A lower bound worked in full for azete (C₃H₃N) with C1–C2 at 1.6 Å, (4e, 4o)

The model geometry is planar Cs, with these bond lengths in Å: C1–C2 1.33; C1–C3 1.53; C2–N 1.53; C3–N 1.27; C1–H1 1.07; C2–H2 1.07; C3–H3 1.08. Angles: C3–C1–C2 86°, H1–C1–C2 137°, H2–C2–C1 140°, H3–C3–C1 136°. From there C1–C2 is set to 1.6 Å, with the other exactly given coordinates fixed. H is the Coulomb Hamiltonian of 4 electrons in the 4 natural orbitals of a ¹A′ CASSCF/def2-SVP solution, with 12 inner orbitals (11 a′, 1 a″) kept full.

Orbitals (Cs labels; main atomic weights):
1 (a′): σ(C1–C2); C2 2p 38%, C1 2p 37%
2 (a″): π(C1–C2); C1 2p 49%, C2 2p 48%
3 (a″): π*(C1–C2); C2 2p 50%, C1 2p 48%
4 (a′): σ*(C1–C2); C2 2p 31%, C1 2p 30%, C1 2s 18%

With E_pq = Σ_σ a†_pσ a_qσ, and leaving out the constant energy of the nuclei and inner orbitals, H = Σ h_pq E_pq + ½ Σ (pq|rs)(E_pq E_rs − δ_qr E_ps). The integrals below, rounded to whole millihartrees (mEh), define this finite model, whose lower bounds say nothing about the continuum. Those not related to them by permutation symmetry are zero.
h₁₁ = −2123, h₂₂ = −1603, h₃₃ = −1500, h₄₄ = −1447, h₂₃ = 1
(11|11) = 635, (22|22) = 420, (33|33) = 455, (44|44) = 638, (11|22) = 457, (11|33) = 455, (11|44) = 614, (22|33) = 430, (22|44) = 467, (33|44) = 481
(12|12) = 44, (13|13) = 18, (14|14) = 160, (23|23) = 146, (24|24) = 30, (34|34) = 38
(11|14) = −1, (11|23) = −1, (12|34) = 38, (13|24) = 23, (14|23) = 118, (14|33) = −3, (14|44) = −4, (23|33) = −4, (23|44) = −3

Enclose its lowest singlet energy E by a trial state and a certificate short enough to check.

Energy bounds are rounded outwards (lower ones down, upper ones up), and floors on eigenvalues and the certificate's constant are rounded down. Gaps come from the printed energies.

The determinant Φ with occupations |2200⟩ has E₀ = 2h₁₁ + 2h₂₂ + (11|11) + (22|22) + 4(11|22) − 2(12|12) = −4657. These orthogonal functions have its spin:
E₃₂²Φ/2, with coupling to Φ (23|23) = 146, lies −2h₂₂ + 2h₃₃ − (22|22) + (33|33) − 4(11|22) + 4(11|33) + 2(12|12) − 2(13|13) = 285 above it
E₄₁²Φ/2, with coupling to Φ (14|14) = 160, lies −2h₁₁ + 2h₄₄ − (11|11) + (44|44) − 4(11|22) + 4(22|44) + 2(12|12) − 2(24|24) = 1423 above it
E₃₂E₄₁Φ, with squared norm 4 and coupling to Φ −2(13|24) + 4(14|23) = 426
E₃₁²E₄₂²Φ/4, with coupling to Φ 0
On Φ and these, H − E₀ has the lower triangle [0; 146, 285; 160, 0, 1423; 426, 396, 396, 4516; 0, 160, 146, 426, 1704]. The coefficients 1, −0.35, −0.1, −0.06, 0.05 give E ≤ −4657 − 103.8919/1.1494 ≤ −4747.38. Full CI, which is numerically exact, gives E ≤ −4753.554, so the correlation energy E₀ − E is 96.554 mEh.

On 4 electrons, H is a sum over pairs of K = (h + h′)/3 + v, where h and h′ act on the pair's two electrons and v is their repulsion. A singlet has on average 3 singlet and 3 triplet pairs. Each costs at least K's lowest eigenvalue for its spin (the D condition). The normalized pair 11 has 2×(−2123)/3 + 635 = −780.3, and 12 has (−2123 − 1603)/3 + 457 ± 44. Here are K's blocks, as rounded lower triangles, each with a floor on its eigenvalues that was proved by exact elimination.
Singlet 11, 14, 22, 23, 33, 44: [−780.3; −1.4, −416.0; 44.0, 0, −648.7; 0, 61.0, 0.5, −458.3; 18.0, 0, 146.0, −5.2, −545.0; 160.0, −5.7, 30.0, 0, 38.0, −326.7] ≥ −839.0
Singlet 12, 13, 24, 34: [−741.0; −0.7, −734.7; 0, 156.0, −519.7; 141.0, −3.0, −2.7, −463.3] ≥ −816.7
Triplet 12, 13, 24, 34: [−829.0; −0.7, −770.7; 0, −80.0, −579.7; −95.0, 3.0, −2.7, −539.3] ≥ −857.4
Triplet 14, 23: [−736.0; 15.0, −750.3] ≥ −759.8
So E ≥ −3×839.0 − 3×857.4 = −5089.2, a gap of 348% of the correlation energy.

Holes give the Q condition. The full shell has the Fock elements F₁₁ = −2123 + 635 + 2×457 − 44 + 2×455 − 18 + 2×614 − 160 = 1342, F₂₂ = −1603 + 420 + 2×457 − 44 + 2×430 − 146 + 2×467 − 30 = 1305, F₃₃ = −1500 + 455 + 2×455 − 18 + 2×430 − 146 + 2×481 − 38 = 1485, F₄₄ = −1447 + 638 + 2×614 − 160 + 2×467 − 30 + 2×481 − 38 = 2087, F₁₄ = −11 and F₂₃ = −11, and the energy tr(h + F) = −454. Its 4 holes have −F for h and the same repulsion, and form 3 singlet and 3 triplet pairs.
Singlet 11, 14, 22, 23, 33, 44: [−259.7; 3.8, −369.0; 44.0, 0, −450.0; 0, 61.0, 5.2, −354.0; 18.0, 0, 146.0, −0.5, −535.0; 160.0, −0.5, 30.0, 0, 38.0, −753.3] ≥ −804.4
Singlet 12, 13, 24, 34: [−381.3; 2.7, −469.3; 3.7, 156.0, −633.7; 141.0, 0.7, 0.7, −671.7] ≥ −729.1
Triplet 12, 13, 24, 34: [−469.3; 2.7, −505.3; −3.7, −80.0, −693.7; −95.0, −0.7, 0.7, −747.7] ≥ −777.1
Triplet 14, 23: [−689.0; 15.0, −646.0] ≥ −693.8
So E ≥ −454 − 3×804.4 − 3×777.1 = −5198.5, a gap of 461%.

Subtracting squares first does better. Let γ_pq = ⟨E_pq⟩ and Γ_pq,rs = Σ_στ ⟨a†_pσ a†_qτ a_sτ a_rσ⟩ = Γ_qp,sr = Γ_rs,pq in a real state, so that ⟨H⟩ = Σ h_pq γ_pq + ½ Σ (pr|qs) Γ_pq,rs. ‖B‖² is ⟨B†B⟩ summed over any spin components, P†_pq = a†_p↑a†_q↓ + a†_q↑a†_p↓ (one term if p = q), and σ_pq = a†_p σ a_q with Pauli's matrices.
s₁ = ‖E₁₄ + 0.35E₂₃ + 0.26E₃₂ + 0.15E₄₁‖² = 0.0225γ₁₁ + 0.0676γ₂₂ + 0.1225γ₃₃ + γ₄₄ + 1.0225Γ₁₄,₄₁ + 0.1901Γ₂₃,₃₂ + 0.3Γ₁₁,₄₄ + 0.625Γ₁₂,₄₃ + 0.778Γ₁₃,₄₂ + 0.182Γ₂₂,₃₃
s₂ = ‖σ₄₄ + 0.64σ₁₁ + 0.55σ₃₃‖² = 1.2288γ₁₁ + 0.9075γ₃₃ + 3γ₄₄ − 1.2288Γ₁₁,₁₁ − 0.704Γ₁₃,₁₃ − 1.408Γ₁₃,₃₁ − 1.28Γ₁₄,₁₄ − 2.56Γ₁₄,₄₁ − 0.9075Γ₃₃,₃₃ − 1.1Γ₃₄,₃₄ − 2.2Γ₃₄,₄₃ − 3Γ₄₄,₄₄
s₃ = ‖P†₂₂ + 0.61P†₁₁ + 0.35P†₃₃‖² = 1.4946 − 0.3721γ₁₁ − γ₂₂ − 0.1225γ₃₃ + 0.18605Γ₁₁,₁₁ + 0.5Γ₂₂,₂₂ + 0.06125Γ₃₃,₃₃ + 0.61Γ₁₁,₂₂ + 0.2135Γ₁₁,₃₃ + 0.35Γ₂₂,₃₃
s₄ = ‖E₁₃ + 0.05E₄₃ + 0.01E₁₂‖² = 0.0001γ₂₂ + 1.0025γ₃₃ + 0.02γ₂₃ + 0.0001Γ₁₂,₂₁ + Γ₁₃,₃₁ + 0.0025Γ₃₄,₄₃ + 0.02Γ₁₂,₃₁ + 0.001Γ₁₃,₂₄ + 0.1Γ₁₃,₃₄
s₅ = ‖E₃₃ + 0.96E₂₂ − 0.96E₁₁ − 0.94E₄₄‖² = 0.9216γ₁₁ + 0.9216γ₂₂ + γ₃₃ + 0.8836γ₄₄ + 0.9216Γ₁₁,₁₁ − 1.8432Γ₁₂,₁₂ − 1.92Γ₁₃,₁₃ + 1.8048Γ₁₄,₁₄ + 0.9216Γ₂₂,₂₂ + 1.92Γ₂₃,₂₃ − 1.8048Γ₂₄,₂₄ + Γ₃₃,₃₃ − 1.88Γ₃₄,₃₄ + 0.8836Γ₄₄,₄₄
s₆ = ‖E₂₃ − 0.44E₁₄ + 0.29E₃₂ + 0.05E₄₁‖² = 0.0025γ₁₁ + 0.0841γ₂₂ + γ₃₃ + 0.1936γ₄₄ + 0.1961Γ₁₄,₄₁ + 1.0841Γ₂₃,₃₂ − 0.044Γ₁₁,₄₄ − 0.1552Γ₁₂,₄₃ − 0.851Γ₁₃,₄₂ + 0.58Γ₂₂,₃₃
s₇ = ‖E₃₄ + 0.47E₂₁‖² = 0.2209γ₁₁ + γ₄₄ + 0.2209Γ₁₂,₂₁ + Γ₃₄,₄₃ + 0.94Γ₁₃,₂₄
s₈ = ‖σ₁₄ + 0.2σ₂₃ − 0.14σ₃₂ − 0.13σ₄₁‖² = 0.0507γ₁₁ + 0.0588γ₂₂ + 0.12γ₃₃ + 3γ₄₄ − 2.0338Γ₁₄,₁₄ − 1.0169Γ₁₄,₄₁ − 0.1192Γ₂₃,₂₃ − 0.0596Γ₂₃,₃₂ + 0.78Γ₁₁,₄₄ + 0.664Γ₁₂,₃₄ + 0.332Γ₁₂,₄₃ − 0.8728Γ₁₃,₂₄ − 0.4364Γ₁₃,₄₂ + 0.168Γ₂₂,₃₃

In ⟨H⟩ − 327s₁ − 65.4s₂ − 66.7s₃ − 91.5s₄ − 21s₅ − 9s₆ − 110.4s₇ − 38s₈, these coefficients change:
constant: −1.4946×66.7 ≥ −99.69
γ₁₁: −2123 − 0.0225×327 − 1.2288×65.4 + 0.3721×66.7 − 0.9216×21 − 0.0025×9 − 0.2209×110.4 − 0.0507×38 ≈ −2231.59
γ₂₂: −1603 − 0.0676×327 + 66.7 − 0.0001×91.5 − 0.9216×21 − 0.0841×9 − 0.0588×38 ≈ −1580.76
γ₃₃: −1500 − 0.1225×327 − 0.9075×65.4 + 0.1225×66.7 − 1.0025×91.5 − 21 − 9 − 0.12×38 ≈ −1717.53
γ₄₄: −1447 − 327 − 3×65.4 − 0.8836×21 − 0.1936×9 − 110.4 − 3×38 ≈ −2214.9
γ₂₃: 2 − 0.02×91.5 = 0.17
Γ₁₁,₁₁: 317.5 + 1.2288×65.4 − 0.18605×66.7 − 0.9216×21 ≈ 366.1
Γ₁₂,₁₂: 457 + 1.8432×21 ≈ 495.71
Γ₁₂,₂₁: 44 − 0.0001×91.5 − 0.2209×110.4 ≈ 19.6
Γ₁₃,₁₃: 455 + 0.704×65.4 + 1.92×21 ≈ 541.36
Γ₁₃,₃₁: 18 + 1.408×65.4 − 91.5 ≈ 18.58
Γ₁₄,₁₄: 614 + 1.28×65.4 − 1.8048×21 + 2.0338×38 ≈ 737.1
Γ₁₄,₄₁: 160 − 1.0225×327 + 2.56×65.4 − 0.1961×9 + 1.0169×38 ≈ 29.94
Γ₂₂,₂₂: 210 − 0.5×66.7 − 0.9216×21 ≈ 157.3
Γ₂₃,₂₃: 430 − 1.92×21 + 0.1192×38 ≈ 394.21
Γ₂₃,₃₂: 146 − 0.1901×327 − 1.0841×9 + 0.0596×38 ≈ 76.35
Γ₂₄,₂₄: 467 + 1.8048×21 ≈ 504.9
Γ₃₃,₃₃: 227.5 + 0.9075×65.4 − 0.06125×66.7 − 21 ≈ 261.77
Γ₃₄,₃₄: 481 + 1.1×65.4 + 1.88×21 = 592.42
Γ₃₄,₄₃: 38 + 2.2×65.4 − 0.0025×91.5 − 110.4 ≈ 71.25
Γ₄₄,₄₄: 319 + 3×65.4 − 0.8836×21 ≈ 496.64
Γ₁₁,₂₂: 44 − 0.61×66.7 ≈ 3.31
Γ₁₁,₃₃: 18 − 0.2135×66.7 ≈ 3.76
Γ₁₁,₄₄: 160 − 0.3×327 + 0.044×9 − 0.78×38 ≈ 32.66
Γ₁₂,₃₁: −0.02×91.5 = −1.83
Γ₁₂,₃₄: 46 − 0.664×38 ≈ 20.77
Γ₁₂,₄₃: 236 − 0.625×327 + 0.1552×9 − 0.332×38 ≈ 20.41
Γ₁₃,₂₄: 76 − 0.001×91.5 − 0.94×110.4 + 0.8728×38 ≈ 5.3
Γ₁₃,₃₄: −0.1×91.5 = −9.15
Γ₁₃,₄₂: 236 − 0.778×327 + 0.851×9 + 0.4364×38 ≈ 5.84
Γ₂₂,₃₃: 146 − 0.182×327 − 0.35×66.7 − 0.58×9 − 0.168×38 ≈ 51.54
Sharing each, unrounded, among its equal moments gives new integrals, and a new K.
Singlet 11, 14, 22, 23, 33, 44: [−755.53; −1.41, −715.12; 3.31, 0, −739.25; 0, 61.00, 0.04, −628.87; 3.76, 0, 51.54, −5.62, −621.49; 32.66, −5.66, 30.00, 0, 38.00, −483.31] ≥ −759.50
Singlet 12, 13, 24, 34: [−755.47; −1.89, −756.43; 0, 5.57, −730.32; 20.59, −7.58, −2.97, −647.14] ≥ −759.49
Triplet 12, 13, 24, 34: [−794.68; −0.06, −793.59; 0, −0.27, −790.32; 0.18, −1.58, −2.97, −789.64] ≥ −794.72
Triplet 14, 23: [−775.01; 15.00, −781.56] ≥ −793.65
So E ≥ −99.69 − 3×759.50 − 3×794.72 = −4762.35, a gap of 9.1%, and with the short trial state −4762.35 ≤ E ≤ −4747.38.

What each square buys, with the weights optimized afresh each time:
square | E ≥ with those up to it | E ≥ with all but it
s₁ | −4954 | −4973
s₂ | −4859.2 | −4916.5
s₃ | −4819.5 | −4832.7
s₄ | −4798.8 | −4816.3
s₅ | −4767.7 | −4798.8
s₆ | −4767.6 | −4762.5
s₇ | −4767.4 | −4767.6
s₈ | −4761.8 | −4767.4

A semidefinite program over all squares of aa, a†a† and a†a (DQG) certifies −4757.40 (a gap of 4.0%, in 0.02 s). Adding T1 and T2′, the sums of two squares of cubic operators whose three-electron terms cancel, gives −4753.701 (a gap of 0.15%, in 0.04 s).